Proving Temple's hypothesis for ¹Σ⁺, ³Σ⁺ and ³Π in BeLiHe⁷⁺ (line, R = 1.5 bohr)

Two electrons move in the continuum around fixed nuclei: Be, He and Li lie on a line in that order, with spacing R, where R = 1.5. In atomic units Ĥ = h₁ + h₂ + 1/r₁₂, with h = −∇²/2 − 4/r_Be − 2/r_He − 3/r_Li. Energies omit the nuclear repulsion, 6/1.5 + 8/1.5 + 12/3 ≈ 13.333. The point group is C∞v, of whose rotations about the z axis only multiples of 45° are used to sort the states. In each of the sectors ¹Σ⁺ (totally symmetric), ³Σ⁺ and ³Π (transforming like x), the levels are E₀ ≤ E₁ ≤ …, with each multiplet counted once. How much repulsion must a bound on E₁ keep for Temple's inequality to bound E₀?

Bounds are rounded outwards (lower ones and ρ down, upper ones up). Gaps and widths come from the printed numbers, and the gaps are rounded up.

For a normalized ψ of K symmetrized correlated Gaussians, λ = ⟨Ĥ⟩ is an upper bound and r = (Ĥ − λ)ψ is the residual. If λ < ρ ≤ E₁, then (Ĥ − E₀)(Ĥ − ρ) ≥ 0, which gives Temple's E₀ ≥ λ − ‖r‖²/(ρ − λ). Even with half its kinetic energy, h is certified to stay above −23. So with T the electrons' kinetic energy and any s > 0, Ĥ + c ≥ (T + s)/2 for c = 46 + s/2. Dividing the product by Ĥ + c discounts the residual's short wavelengths, and gives the weighted bound E₀ ≥ λ − μ(ρ + c)/(ρ − λ) for a certified μ ≥ 2⟨r|(T + s)⁻¹|r⟩. Both norms are rounded up far enough to cover the rounding of λ.

The states of h below −2.07 are counted by the eigenvalues above 1 of its Birman–Schwinger kernel. Expanding that in 1950 Sturmians, with a bound on the rest, shows that eigenvalue number 25 is at most 0.972, so there are only 24: 10×σ + 5×π + 2×δ. Gaussian orbitals |i⟩ approximate those, and 3×σ + 2×π more, marked °, allow for correlation. Bounds on their residuals prove h ≥ Σ eᵢ|i⟩⟨i| − 2.07(1 − P), where P projects on all 31. These are the main ones used below, with their radius about the centre of charge, their mean inverse distance from each kind of centre (which shows where they sit) and their e:

orbital | √⟨r²⟩ | ⟨1/r_Be⟩ | ⟨1/r_He⟩ | ⟨1/r_Li⟩ | e
1σ | 1.38 | 3.98 | 0.68 | 0.34 | −10.357
2σ | 1.60 | 0.38 | 0.88 | 2.67 | −7.286
3σ | 0.972 | 0.74 | 2.00 | 0.99 | −6.388
1π | 1.50 | 0.90 | 0.77 | 0.43 | −4.358
4σ | 1.3 | 1.01 | 1.04 | 0.71 | −4.096
5σ | 2.1 | 1.01 | 0.54 | 0.32 | −3.758
2π | 1.8 | 0.61 | 0.69 | 0.70 | −3.689
6σ | 2.0 | 0.55 | 0.79 | 0.63 | −3.304
7σ | 2.6 | 0.36 | 0.56 | 0.84 | −2.919
3π | 2.1 | 0.56 | 0.63 | 0.65 | −2.858
4π | 2.7 | 0.48 | 0.48 | 0.35 | −2.468
5π | 3.1 | 0.42 | 0.43 | 0.39 | −2.135
6π° | 1.9 | 1.01 | 0.88 | 0.69 | −1.299
7π° | 2.0 | 1.29 | 0.74 | 0.46 | −1.012

Without repulsion a configuration has its bare energy, the sum of its e. A state with an electron outside P is only known to lie above −10.357 − 2.07 = −12.427, a ceiling on every bound from these orbitals. Bazley's projection restores part of the repulsion: by Cauchy–Schwarz, 1/r₁₂ is at least the operator that is (Q r₁₂ Q)⁻¹ on a set Q of configurations and 0 elsewhere, so that replacement lowers every level. A bound is set either by an eigenvalue of the matrix inside Q or by something left outside. Q starts from the lowest two configurations. Each later step adds the lowest one outside if that holds the bound down, and otherwise the one that gains most at that step. The first few give a certificate: with their bare energies D on a diagonal and a rounded matrix M ≥ Q r₁₂ Q, completing squares in D + M⁻¹ − x leaves as many negative ones as there are eigenvalues below x. That is done with the exact M⁻¹ and shown rounded, without terms under 0.0005, and rounding M and x can leave it a little below the table's row for the same configurations. The conclusions use each table's last row, and not these short certificates. Each table also shows how far below λ the two bounds on E₀ fall with that ρ, rounded up.

¹Σ⁺ has 13·14/2 (σ⊗σ) + 7·8/2 (π⊗π) + 2·3/2 (δ⊗δ) = 122 configurations. With K = 256 (22 s), λ = −18.3802094, ‖r‖² = 0.976, s = 10, c = 51 and μ = 1.41×10⁻⁶.

added to Q | its bare energy | ρ set by | ρ | ρ − λ | Temple gap | weighted gap
nothing |  | 1σ 2σ | −17.643 | 0.7372094 | 1.33 | 0.0000638
(1σ)² | −10.357 − 10.357 = −20.714 | 1σ 2σ | −17.643 | 0.7372094 | 1.33 | 0.0000638
1σ 2σ | −10.357 − 7.286 = −17.643 | Q's matrix | −17.287 | 1.0932094 | 0.893 | 0.0000435
1σ 3σ | −10.357 − 6.388 = −16.745 | Q's matrix | −17.278 | 1.1022094 | 0.886 | 0.0000432
2σ 4σ | −7.286 − 4.096 = −11.382 | Q's matrix | −17.277 | 1.1032094 | 0.885 | 0.0000432
2σ 5σ | −7.286 − 3.758 = −11.044 | Q's matrix | −17.277 | 1.1032094 | 0.885 | 0.0000432
1σ 7σ | −10.357 − 2.919 = −13.276 | Q's matrix | −17.276 | 1.1042094 | 0.884 | 0.0000431
all 122 |  | Q's matrix | −17.273 | 1.1072094 | 0.882 | 0.0000430

Dropping the repulsion already gives ρ > λ. For the first three, with x = −17.279:

rows of M | rows of M⁻¹, to four decimals | diagonal of D + M⁻¹ − x
0.553  −0.032  −0.093 | 1.8291  0.0392  0.1103 | −1.6059
−0.032  2.807  −0.467 | 0.0392  0.3741  0.1044 | 0.0101
−0.093  −0.467  1.708 | 0.1103  0.1044  0.6200 | 1.1540

The quadratic form is about −1.606(v₁ − 0.024v₂ − 0.069v₃)² + 1.162(v₃ + 0.092v₂)² + 0.0012v₂². Outside Q nothing is below (2σ)² at −14.572, so E₁ ≥ −17.279, against the table's −17.278.

³Σ⁺ has 13·12/2 (σ⊗σ) + 7·6/2 (π⊗π) + 2·1/2 (δ⊗δ) = 100 configurations. With K = 256 (22 s), λ = −17.265065, ‖r‖² = 0.917, s = 10, c = 51 and μ = 4.09×10⁻⁶.

added to Q | its bare energy | ρ set by | ρ | ρ − λ | Temple gap | weighted gap
nothing |  | 1σ 3σ | −16.745 | 0.520065 | 1.77 | 0.000270
1σ 2σ | −10.357 − 7.286 = −17.643 | 1σ 3σ | −16.745 | 0.520065 | 1.77 | 0.000270
1σ 3σ | −10.357 − 6.388 = −16.745 | Q's matrix | −16.135 | 1.130065 | 0.812 | 0.000127
1σ 4σ | −10.357 − 4.096 = −14.453 | Q's matrix | −16.112 | 1.153065 | 0.796 | 0.000124
3σ 4σ | −6.388 − 4.096 = −10.484 | Q's matrix | −16.109 | 1.156065 | 0.794 | 0.000124
3σ 5σ | −6.388 − 3.758 = −10.146 | Q's matrix | −16.106 | 1.159065 | 0.792 | 0.000124
1σ 6σ | −10.357 − 3.304 = −13.661 | Q's matrix | −16.104 | 1.161065 | 0.790 | 0.000123
all 100 |  | Q's matrix | −16.086 | 1.179065 | 0.778 | 0.000122

Dropping the repulsion already gives ρ > λ. For the first three, with x = −16.112:

rows of M | rows of M⁻¹, to four decimals | diagonal of D + M⁻¹ − x
2.808  −0.459  0.105 | 0.3722  0.0982  −0.0006 | −1.1588
−0.459  1.737  −0.388 | 0.0982  0.6345  0.1472 | 0.0015
0.105  −0.388  1.603 | −0.0006  0.1472  0.6595 | 2.3185

The quadratic form is about 2.318(v₃ + 0.063v₂)² − 1.159(v₁ − 0.085v₂)² + 0.0005v₂². Outside Q nothing is below 1σ 5σ at −14.115, so E₁ ≥ −16.112.

³Π has 13·7 (σ⊗π) + 7·2 (π⊗δ) = 105 configurations. With K = 256 (30 s), λ = −13.98551, ‖r‖² = 1.71, s = 10, c = 51 and μ = 4.11×10⁻⁵. This ψ also reaches ³Φ, which Bazley's bound puts above −12.427.

added to Q | its bare energy | ρ set by | ρ | ρ − λ | Temple gap | weighted gap
nothing |  | 1σ 2π | −14.046 | −0.06049 | no bound | no bound
1σ 1π | −10.357 − 4.358 = −14.715 | Q's matrix | −14.037 | −0.05149 | no bound | no bound
1σ 2π | −10.357 − 3.689 = −14.046 | Q's matrix | −13.526 | 0.45951 | 3.73 | 0.00336
1σ 3π | −10.357 − 2.858 = −13.215 | Q's matrix | −13.508 | 0.47751 | 3.59 | 0.00323
1σ 5π | −10.357 − 2.135 = −12.492 | Q's matrix | −13.502 | 0.48351 | 3.54 | 0.00319
1σ 6π° | −10.357 − 1.299 = −11.656 | Q's matrix | −13.496 | 0.48951 | 3.50 | 0.00315
1σ 7π° | −10.357 − 1.012 = −11.369 | Q's matrix | −13.490 | 0.49551 | 3.46 | 0.00312
all 105 |  | Q's matrix | −13.467 | 0.51851 | 3.30 | 0.00298

In this order it takes two configurations to lift ρ above λ. For the first three, with x = −13.509:

rows of M | rows of M⁻¹, to four decimals | diagonal of D + M⁻¹ − x
1.474  −0.474  0.025 | 0.7301  0.1628  0.0370 | −0.4759
−0.474  2.279  −0.673 | 0.1628  0.5136  0.1386 | −0.0234
0.025  −0.673  2.465 | 0.0370  0.1386  0.4431 | 0.7371

The quadratic form is about 0.737(v₃ + 0.050v₁ + 0.188v₂)² − 0.478(v₁ − 0.326v₂)² + 0.0014v₂². Outside Q nothing is below 1σ 4π at −12.825, so E₁ ≥ −13.509, against the table's −13.508.

Below, E₀ is enclosed by λ and the smallest gap. Separate Ritz calculations bound E₁ from above. The width of E₀'s enclosure is given relative to the ionization energy (the ion's ground energy, from a separate trial function, less this level's upper bound: −10.349 + 18.380 = 8.031 for ¹Σ⁺, −10.349 + 17.265 = 6.916 for ³Σ⁺, −10.349 + 13.985 = 3.636 for ³Π).

sector | leading configurations of E₀ → E₁ (uncertified) | E₀ | width | E₁ | E₁ − E₀
¹Σ⁺ | (1σ)² (97%) → 1σ 2σ (98%) | [−18.3802524, −18.3802094] | 0.00054% | [−17.273, −17.261] | [1.107, 1.120]
³Σ⁺ | 1σ 2σ (99%) → 1σ 3σ (98%) | [−17.265187, −17.265065] | 0.0018% | [−16.086, −16.067] | [1.179, 1.199]
³Π | 1σ 1π (84%) → 1σ 2π (79%) | [−13.98849, −13.98551] | 0.082% | [−13.467, −13.440] | [0.518, 0.549]

The lowest triplet is ³Σ⁺, as the same methods give ³Π ≥ −13.98849, ³Δ ≥ −12.725 and at least −12.427 in every other sector.